Temple and Schur bounds for Mn₃Cu as a cubane

Sites 1, 2, 3 are Mn²⁺ (s = 5/2); site 4 is Cu²⁺ (s = 1/2). H = Σ J Sᵢ·Sⱼ over 6 bonds (model values, cm⁻¹):
J = 34 on 3–4
J = 30 on 1–4, 2–4
J = 2 on 1–2, 1–3, 2–3
Bound E(S), the lowest energy of total spin S, and find the ground state's spin.

Bounds are rounded outwards (lower ones down, upper ones up), and the squared elements w and the terms of Schur's sum are rounded up. Errors and differences come from the printed numbers.

With S(…) summing spins, H is H₀ = 2 S₁·S₃ + 2 S(1,3)·S₂ + 30 S(1,2,3)·S₄ plus V = 4 S₃·S₄. If S(1,3) and S(1,2,3) have spins a and b, H₀ has Kambe's levels ε = −14 b(b+1) + 15 S(S+1) − 37.5. Also 4 S₃·S₄ ≥ −4×(1/2)×(5/2 + 1) = −7.

By Weyl, a sector's nth level is at least its nth ε − 7; ρ is this bound for n = 2. Its first Kambe state has ⟨H⟩ = η ≥ E, where each bond of V adds J × projection factors × the dot product of the groups it joins. V's squared elements w to other states follow from 6j symbols, and only nonzero ones are listed. Temple gives E ≥ η − Σw/(ρ − η) if η < ρ. The Schur complement gives E ≥ L if L < ρ and Σ w/(ε − 7 − L) ≤ η − L.

S = 7, 3 multiplets: (a, b) = (5, 15/2) at ε = −90, (4, 13/2) at 120, (5, 13/2) at 120.
  η = −90 + 4×(1/3)×(−17/4) = −287/3, between −95.66667 and −95.66666, and ρ = 113.
  To (4, 13/2) at 120: w = 4²×2/3 < 10.67
  To (5, 13/2) at 120: w = 4²×2/9 < 3.556
  Temple: E ≥ −95.66667 − 14.226/208.66666 ≥ −95.7349.
  Schur: L = −95.7349 works, as 10.67/208.7349 + 3.556/208.7349 ≤ 0.05112 + 0.01704 = 0.06816 ≤ 0.06823.

S = 6, 5 multiplets: (a, b) = (4, 13/2) at ε = −90, (5, 13/2) at −90, (3, 11/2) at 92, (4, 11/2) at 92, …
  η = −90 + 4×(4/13)×(−15/4) = −1230/13, between −94.61539 and −94.61538. The lowest ε is degenerate, so Weyl's E ≥ −97 stands.

S = 5, 7 multiplets: (a, b) = (3, 11/2) at ε = −88, (4, 11/2) at −88, (5, 11/2) at −88, (2, 9/2) at 66, …
  η = −88 + 4×(3/11)×(−13/4) = −1007/11, between −91.54546 and −91.54545. The lowest ε is degenerate, so Weyl's E ≥ −95 stands.

Diagonalization certifies −95.73150 ≤ E(7) ≤ −95.73149. Errors from that upper end, relative to η − E ≈ −95.66666 + 95.73149 = 0.06483, with Schur and Ritz keeping the lowest Kambe states exactly:
  Weyl: ≥ −97 (1957%)
  Temple: ≥ −95.7349 (5.3%)
  1 state: ≥ −95.7349 (5.3%), ≤ −95.66666 (100%)

For other spins Weyl gives E(4) ≥ −91 from (2, 9/2), E(3) ≥ −85 from (1, 7/2), E(2) ≥ −77 from (0, 5/2), and no less for the rest. That leaves S = 6 and 7 open. With every sector diagonalized, E(6) ≤ −95.8384 and any other spin has E ≥ −95.7315, so 6 is lowest, by at least 0.1069 cm⁻¹.